A wire network of eight cells at flux 3/10 per square

· · · 1 2 ·
· · · 3 2 2
· · 4 2 2 ·
· · 4 · · ·
5 5 6 7 · ·
8 · · · · ·

Equal digits mark the unit squares of one cell, and thin wires follow the cells' outlines. With f = 3/10 flux quanta per square, bound the lowest eigenvalue λ of (−i d/ds − a)², where a is the vector potential along a wire and junctions are Kirchhoff. In a superconductor, λ sets the Little–Parks shift of Tc.

Bounds are rounded outwards (lower ones down, upper ones up). Percentages come from the printed bounds.

From the picture's lower left corner, the junctions are at A(4, 6), B(3, 5), C(4, 5), D(3, 4), E(3, 3), F(2, 2), G(3, 2), H(0, 1), I(1, 1), J(2, 1), K(3, 1). A ring of length P whose flux is δ from an integer costs at least (2πδ/P)². Share out each wire's kinetic energy among rings:

cells enclosed | wires | P | flux | level | share | share×level ≥
1 | AB AC BC | 4 | 3/10 | 9π²/400 | 1/6 | 0.0370
2 | AC AE CD DE | 12 | 3/2 | π²/144 | 2/3 | 0.0456
3 | BC BD CD | 4 | 3/10 | 9π²/400 | 1/6 | 0.0370
4 | DE DF EG FG | 6 | 3/5 | 4π²/225 | 1/3 | 0.0584
5 | FH FJ HI IJ | 6 | 3/5 | 4π²/225 | 1/3 | 0.0584
6 | FG FJ GK JK | 4 | 3/10 | 9π²/400 | 1/6 | 0.0370
7 | GK GK′ | 4 | 3/10 | 9π²/400 | 1/6 | 0.0370
8 | HI HI′ | 4 | 3/10 | 9π²/400 | 1/3 | 0.0740
1, 3 | AB AC BD CD | 6 | 3/5 | 4π²/225 | 1/6 | 0.0292
5, 8 | FH FJ HI′ IJ | 8 | 9/10 | π²/1600 | 1/6 | 0.0010
6, 7 | FG FJ GK′ JK | 6 | 3/5 | 4π²/225 | 1/6 | 0.0292
1, 2, 3, 4 | AB AE BD DF EG FG | 16 | 27/10 | 9π²/6400 | 1/3 | 0.0046

No wire's shares may exceed 1 in all, and each wire collects share×level from every ring through it. The phase θ is for later.

wire | cells beside it | ℓ | θ = 2πf∫x dy | share used | cost per probability
AB | 1 | 2 | −9π/5 | 2/3 | 0.0370 + 0.0292 + 0.0046 = 0.0708
AC | 1, 2 | 1 | −12π/5 | 1 | 0.0370 + 0.0456 + 0.0292 = 0.1118
AE | 2 | 8 | −48π/5 | 1 | 0.0456 + 0.0046 = 0.0502
BC | 1, 3 | 1 | 0 | 1/3 | 0.0370 + 0.0370 = 0.0740
BD | 3 | 1 | −9π/5 | 2/3 | 0.0370 + 0.0292 + 0.0046 = 0.0708
CD | 2, 3 | 2 | −12π/5 | 1 | 0.0456 + 0.0370 + 0.0292 = 0.1118
DE | 2, 4 | 1 | −9π/5 | 1 | 0.0456 + 0.0584 = 0.1040
DF | 4 | 3 | −12π/5 | 2/3 | 0.0584 + 0.0046 = 0.0630
EG | 4 | 1 | −9π/5 | 2/3 | 0.0584 + 0.0046 = 0.0630
FG | 4, 6 | 1 | 0 | 1 | 0.0584 + 0.0370 + 0.0292 + 0.0046 = 0.1292
FH | 5 | 3 | 0 | 1/2 | 0.0584 + 0.0010 = 0.0594
FJ | 5, 6 | 1 | −6π/5 | 5/6 | 0.0584 + 0.0370 + 0.0010 + 0.0292 = 0.1256
GK | 6, 7 | 1 | −9π/5 | 1/3 | 0.0370 + 0.0370 = 0.0740
GK′ | 7 | 3 | −12π/5 | 1/3 | 0.0370 + 0.0292 = 0.0662
HI | 5, 8 | 1 | 0 | 2/3 | 0.0584 + 0.0740 = 0.1324
HI′ | 8 | 3 | 3π/5 | 1/2 | 0.0740 + 0.0010 = 0.0750
IJ | 5 | 1 | 0 | 1/2 | 0.0584 + 0.0010 = 0.0594
JK | 6 | 1 | 0 | 1/3 | 0.0370 + 0.0292 = 0.0662

The cheapest wire bounds the whole, so λ ≥ 0.0502, set by AE. From above, London's trial state has constant modulus. If its phase winds (0, 2, 0, 1, 1, 0, 0, 0) times around the cells, its loop currents 2πj obey Kirchhoff's equations, with lengths as resistances and winding − flux as the source:

4j₁ − j₂ − j₃ = −3/10
−j₁ + 12j₂ − 2j₃ − j₄ = 2 − 3/2
−j₁ − 2j₂ + 4j₃ = −3/10
−j₂ + 6j₄ − j₆ = 1 − 3/5
6j₅ − j₆ − j₈ = 1 − 3/5
−j₄ − j₅ + 4j₆ − j₇ = −3/10
−j₆ + 4j₇ = −3/10
−j₅ + 4j₈ = −3/10

Thus j ≈ (−0.0900, 0.0249, −0.0851, 0.0587, 0.0439, −0.0726, −0.0932, −0.0640), and Σj×(right side) ≈ 0.1750. Times 4π², over the total length 35, this gives λ ≤ 0.1974. The windings (0, 1, 0, 1, 1, 0, 0, 0) give the next-lowest value, 0.2516.

Solving on each wire gives an exact count. The levels below k² number Σ⌊kℓ/π⌋ plus the negative pivots of the Hermitian matrix with diagonal Σ cot kℓ and off-diagonals −Σexp(iθ)/sin kℓ.

Here every kℓ is below π, so only the pivots count.

k | pivots, A to K | count
0.3065 | 3.37, 6.84, 2.96, 6.42, 1.46, 7.28, 2.10, 4.40, 4.81, 5.45, 0.130 | 0
0.3066 | 3.37, 6.84, 2.96, 6.42, 1.45, 7.28, 2.04, 4.40, 4.81, 5.44, −0.030 | 1

The count gives 0.093942 ≤ λ ≤ 0.094004. The rings reach 53% of that upper bound, and London's exceeds it by 110%.

The three methods at this and other fields:

flux f | rings' bound, best shares | λ | London's bound | windings
1/12 | 0.0298 | 0.0499 to 0.0500 | 0.0540 | (0, 1, 0, 0, 0, 0, 0, 0)
1/6 | 0.0309 | 0.0636 to 0.0637 | 0.122 | (0, 1, 0, 0, 0, 0, 0, 0)
1/4 | 0.0589 | 0.0971 to 0.0972 | 0.195 | (0, 1, 0, 1, 1, 0, 0, 0)
3/10 | 0.0540 | 0.093942 to 0.094004 | 0.198 | (0, 2, 0, 1, 1, 0, 0, 0)
1/3 | 0.0277 | 0.0957 to 0.0958 | 0.213 | (0, 2, 0, 1, 1, 0, 0, 0)
5/12 | 0.0362 | 0.0930 to 0.0931 | 0.288 | (1, 2, 0, 1, 1, 0, 1, 0)
1/2 | 0.0593 | 0.102 to 0.103 | 0.315 | (0, 2, 1, 1, 1, 1, 0, 0)